The anatomy of a DQG certificate for selenoformaldehyde (H₂CSe), (10e, 9o)

The model geometry is planar C2v, with these bond lengths in Å: C–Se 1.74; each C–H 1.10. Angle: H1–C–H2 116°. H is the Coulomb Hamiltonian of 10 electrons in the 9 natural orbitals of a ¹A₁ CASSCF/cc-pVDZ solution, with 16 inner orbitals (9 a₁, 1 a₂, 3 b₁, 3 b₂) kept full. This finite model is defined by its integrals in double precision, and its lower bounds say nothing about the continuum.

Orbitals (C2v labels; main atomic weights):
1 (b₂): Se 4p
2 (a₁): σ(C–H); C 2s 46%, H 1s 40%
3 (b₂): σ(C–H); C 2p 55%, H 1s 44%
4 (a₁): σ(C–Se); Se 4p 46%, C 2p 41%
5 (b₁): π(C–Se); Se 4p 56%, C 2p 43%
6 (b₁): π*(C–Se); C 2p 56%, Se 4p 43%
7 (a₁): σ*(C–Se); Se 4p 44%, C 2s 24%, C 2p 19%
8 (b₂): σ*(C–H); H 1s 54%, C 2p 40%
9 (a₁): σ*(C–H); H 1s 53%, C 2p 21%

The determinant Φ with occupations |222220000⟩ lies at −2438.7987 hartree. E is H's lowest singlet eigenvalue, in millihartree (mEh) from there, and −E will be called the correlation energy. Which spin and symmetry blocks of the D, Q and G conditions carry the lower bound, and which squares hold its slack?

Energy bounds are rounded outwards (lower ones down, upper ones up). The gaps and percentages that follow come from the printed numbers, except the channels' shares in Φ and Ψ, which are rounded to add up to 100%.

⟨H⟩ is linear in the one- and two-electron density matrices (the moments), so its minimum under conditions that every state obeys is a lower bound, here certified in interval arithmetic. The minimizing moments are called the optimum. With annihilators a, occupations n = a†a and their total N, ⟨B†B⟩ ≥ 0 for any linear combination B of monomials aa (D), a†a† (Q) or a†a (G). For aaa (T1) or a†aa (T2), the three-electron terms cancel in ⟨B†B + BB†⟩ ≥ 0. T2′ is ⟨B†B + CC†⟩ ≥ 0, where C is of type a†aa and B adds single annihilators to it. The moments are spin-invariant, and obey the sum rules ⟨X(N − 10)⟩ = ⟨XS_z⟩ = 0 for X = 1 or a†a. So the 10 electrons form 15 singlet and 30 triplet pairs, and the 8 holes 10 and 18. The singlet operators are P(p,q) = (a_p↑a_q↓ + a_q↑a_p↓)/√2, P(p,p) = a_p↑a_p↓ and C(p,q) = (a†_p↑a_q↑ + a†_p↓a_q↓)/√2, and the triplets are represented by R(p,q) = a_p↑a_q↑ and M(p,q) = a†_p↑a_q↓. Each condition thus splits into a singlet and a triplet channel, which are matrices with a row for each operator.

Full CI (1,408 ¹A₁ functions) gives a state Ψ with the leading weights |222220000⟩ 0.916, |222202000⟩ 0.036, |222111100⟩ 0.012, |211220011⟩ 0.0051, |222020200⟩ 0.0044, |220220020⟩ 0.0039 and occupations 1.998, 1.980, 1.976, 1.969, 1.904, 0.098, 0.031, 0.022, 0.022. Ψ proves E ≤ −110.462 and is numerically exact, so a lower bound's gap to that is its own slack. DQG gives E ≥ −128.45 in 0.2 s, a gap of 17.988 mEh, or 16% of the correlation energy.

The multipliers found write H − L = Σ w B†B, with L the bound and w ≥ 0 in mEh, up to the sum rules and the spin average. So in Φ the squares add up to −L = 128.45 mEh. These are the largest, with the leading terms of each normalized B (all such details are uncertified).
block | terms of B that annihilate Φ | its other terms | w | ⟨B†B⟩ in Φ | product
G singlet A₁ | 0.52 C(4,7) + 0.39 C(2,9) − 0.39 C(3,8) + … | −0.22 C(1,1) + 0.18 C(2,2) − 0.16 C(6,5) + 0.15 C(3,3) + 0.11 C(7,4) + … | 1260 | 0.054 | 68.0
G triplet A₁ | 0.63 M(3,8) − 0.59 M(2,9) − 0.28 M(4,7) + … | −0.08 M(8,3) − 0.07 M(6,5) + 0.06 M(9,2) + 0.04 M(9,4) + 0.03 M(7,4) + … | 543 | 0.019 | 10.3
Q singlet A₁ | 0.75 P†(2,2) + 0.43 P†(4,4) + 0.32 P†(3,3) + … | 0.12 P†(6,6) + 0.07 P†(8,8) + 0.06 P†(9,9) + 0.06 P†(7,7) + 0.02 P†(7,9) | 298 | 0.025 | 7.45
G singlet A₁ | 0.49 C(3,8) − 0.37 C(2,9) + 0.31 C(9,9) + … | 0.26 C(3,3) + 0.23 C(2,2) − 0.22 C(4,4) − 0.15 C(1,1) − 0.11 C(5,5) + … | 959 | 0.0074 | 7.10
That is 72% of the sum.

In Ψ they add up to the gap, and the bound would be exact if every B annihilated Ψ. These are the largest there.
block | terms of B that annihilate Φ | its other terms | w | ⟨B†B⟩ in Ψ | product
G singlet B₁ | 0.59 C(2,6) − 0.38 C(4,6) − 0.38 C(6,7) + … | 0.08 C(6,2) − 0.04 C(9,5) + 0.03 C(7,5) − 0.01 C(6,4) | 335 | 0.0044 | 1.47
G singlet A₁ | 0.52 C(4,7) + 0.39 C(2,9) − 0.39 C(3,8) + … | −0.22 C(1,1) + 0.18 C(2,2) − 0.16 C(6,5) + 0.15 C(3,3) + 0.11 C(7,4) + … | 1260 | 0.00083 | 1.05
G singlet A₁ | 0.49 C(3,8) − 0.37 C(2,9) + 0.31 C(9,9) + … | 0.26 C(3,3) + 0.23 C(2,2) − 0.22 C(4,4) − 0.15 C(1,1) − 0.11 C(5,5) + … | 959 | 0.0010 | 0.959
Q singlet A₁ | 0.75 P†(2,2) + 0.43 P†(4,4) + 0.32 P†(3,3) + … | 0.12 P†(6,6) + 0.07 P†(8,8) + 0.06 P†(9,9) + 0.06 P†(7,7) + 0.02 P†(7,9) | 298 | 0.0029 | 0.864
That is 24% of the sum.

Each channel's share of those two sums, over all its squares before rounding, and the bound without it:
channel | rows | in Φ | in Ψ | E ≥ without it | factor on the gap
D singlet | 45 | 6% | 5% | −131.9 | ×1.19
D triplet | 36 | < 1% | 3% | −128.70 | ×1.01
Q singlet | 45 | 10% | 11% | −134.3 | ×1.33
Q triplet | 36 | < 1% | 6% | −129.81 | ×1.08
G singlet | 81 | 70% | 57% | −616 | ×28.1
G triplet | 81 | 14% | 18% | −137.5 | ×1.50

Without the G singlet, the optimum violates G, for example on orbitals 4 [σ(C–Se)], 5 [π(C–Se)], 6 [π*(C–Se)] and 7 [σ*(C–Se)]. Take B₁ = a†₆↑a₅↑, B₂ = a†₄↑a₇↑ and B₃ = a†₄↓a₇↓.
rounded mean of | Ψ | optimum
B₁†B₁ = n₅↑(1−n₆↑) = n₅↑ − n₅↑n₆↑ | 0.949 | 0.804
B₂†B₂ = (1−n₄↑)n₇↑ = n₇↑ − n₄↑n₇↑ | 0.013 | 0.105
B₃†B₃ = (1−n₄↓)n₇↓ = n₇↓ − n₄↓n₇↓ | 0.013 | 0.105
B₁†B₂ = a†₅↑a₆↑a†₄↑a₇↑ = −a†₄↑a†₅↑a₇↑a₆↑ | 0.041 | 0.282
B₁†B₃ = a†₅↑a₆↑a†₄↓a₇↓ = −a†₄↓a†₅↑a₇↓a₆↑ | 0.064 | 0.275
B₂†B₃ = a†₇↑a₄↑a†₄↓a₇↓ = −a†₄↓a†₇↑a₇↓a₄↑ | 0.006 | 0.000
For B = B₁ − 2B₂ − 2B₃, the last column gives ⟨B†B⟩ = 0.804 + 4×0.105 + 4×0.105 − 4×0.282 − 4×0.275 + 8×0.000 = −0.584, against 0.681 in Ψ.

Without the G triplet, the optimum violates G, for example on orbitals 2 [σ(C–H)], 5 [π(C–Se)], 6 [π*(C–Se)] and 9 [σ*(C–H)]. Take B₁ = a†₆↑a₅↓, B₂ = a†₅↑a₆↓ and B₃ = a†₂↑a₉↓.
rounded mean of | Ψ | optimum
B₁†B₁ = n₅↓(1−n₆↑) = n₅↓ − n₅↓n₆↑ | 0.943 | 0.933
B₂†B₂ = (1−n₅↑)n₆↓ = n₆↓ − n₅↑n₆↓ | 0.040 | 0.044
B₃†B₃ = (1−n₂↑)n₉↓ = n₉↓ − n₂↑n₉↓ | 0.004 | 0.012
B₁†B₂ = a†₅↓a₆↑a†₅↑a₆↓ = −a†₅↑a†₅↓a₆↓a₆↑ | 0.189 | 0.202
B₁†B₃ = a†₅↓a₆↑a†₂↑a₉↓ = −a†₂↑a†₅↓a₉↓a₆↑ | −0.020 | −0.061
B₂†B₃ = a†₆↓a₅↑a†₂↑a₉↓ = −a†₂↑a†₆↓a₉↓a₅↑ | −0.006 | −0.004
For B = B₁ − 4B₂ + 3B₃, the last column gives ⟨B†B⟩ = 0.933 + 16×0.044 + 9×0.012 − 8×0.202 − 6×0.061 + 24×0.004 = −0.141, against 0.131 in Ψ.

Without the Q singlet, the optimum violates Q, for example on orbitals 3 [σ(C–H)], 5 [π(C–Se)] and 6 [π*(C–Se)]. Take B₁ = a†₆↑a†₆↓, B₂ = a†₅↑a†₅↓ and B₃ = a†₃↑a†₃↓.
rounded mean of | Ψ | optimum
B₁†B₁ = (1−n₆↑)(1−n₆↓) = 1 − n₆↑ − n₆↓ + n₆↑n₆↓ | 0.942 | 0.931
B₂†B₂ = (1−n₅↑)(1−n₅↓) = 1 − n₅↑ − n₅↓ + n₅↑n₅↓ | 0.039 | 0.040
B₃†B₃ = (1−n₃↑)(1−n₃↓) = 1 − n₃↑ − n₃↓ + n₃↑n₃↓ | 0.006 | 0.006
B₁†B₂ = a₆↓a₆↑a†₅↑a†₅↓ = a†₅↑a†₅↓a₆↓a₆↑ | −0.189 | −0.203
B₁†B₃ = a₆↓a₆↑a†₃↑a†₃↓ = a†₃↑a†₃↓a₆↓a₆↑ | −0.006 | −0.051
B₂†B₃ = a₅↓a₅↑a†₃↑a†₃↓ = a†₃↑a†₃↓a₅↓a₅↑ | 0.002 | −0.017
For B = B₁ + 3B₂ + 3B₃, the last column gives ⟨B†B⟩ = 0.931 + 9×0.040 + 9×0.006 − 6×0.203 − 6×0.051 − 18×0.017 = −0.485, against 0.213 in Ψ.

Without the D singlet, the optimum violates D, for example on orbitals 5 [π(C–Se)], 6 [π*(C–Se)] and 7 [σ*(C–Se)]. Take B₁ = a₅↓a₅↑, B₂ = a₆↓a₆↑ and B₃ = a₇↓a₇↑.
rounded mean of | Ψ | optimum
B₁†B₁ = n₅↑n₅↓ | 0.9427 | 0.9384
B₂†B₂ = n₆↑n₆↓ | 0.0400 | 0.0488
B₃†B₃ = n₇↑n₇↓ | 0.0065 | 0.0083
B₁†B₂ = a†₅↑a†₅↓a₆↓a₆↑ | −0.1892 | −0.1992
B₁†B₃ = a†₅↑a†₅↓a₇↓a₇↑ | −0.0178 | −0.0558
B₂†B₃ = a†₆↑a†₆↓a₇↓a₇↑ | 0.0052 | −0.0008
For B = B₁ + 3B₂ + 3B₃, the last column gives ⟨B†B⟩ = 0.9384 + 9×0.0488 + 9×0.0083 − 6×0.1992 − 6×0.0558 − 18×0.0008 = −0.0921, against 0.2128 in Ψ.

Without the Q triplet, the optimum violates Q, for example on orbitals 1 [Se 4p] and 5 [π(C–Se)]. For B = a†₁↑a†₅↑, B†B = (1−n₁↑)(1−n₅↑) = 1 − n₁↑ − n₅↑ + n₁↑n₅↑ has the rounded mean 0.000 in Ψ, but −0.003 in that optimum.

Dropping a single symmetry block of G gives these lower bounds, and factors on the gap.
symmetry | rows | singlet | triplet
A₁ | 29 | −608 (×27.7) | −136.9 (×1.47)
A₂ | 12 | −128.75 (×1.02) | −128.49 (×1.00)
B₁ | 16 | −133.9 (×1.30) | −128.48 (×1.00)
B₂ | 24 | −137.9 (×1.53) | −129.70 (×1.07)

Adding three-index channels to DQG, one at a time:
added | rows | E ≥ | gap closed | seconds
T1 doublet | 240 | −116.45 | 67% | 0.4
T1 quartet | 84 | −124.92 | 20% | 0.2
T2′ doublet | 738 | −111.020 | 97% | 3.2
T2′ quartet | 324 | −116.97 | 64% | 0.5
all four | 1386 | −111.020 | 97% | 3.4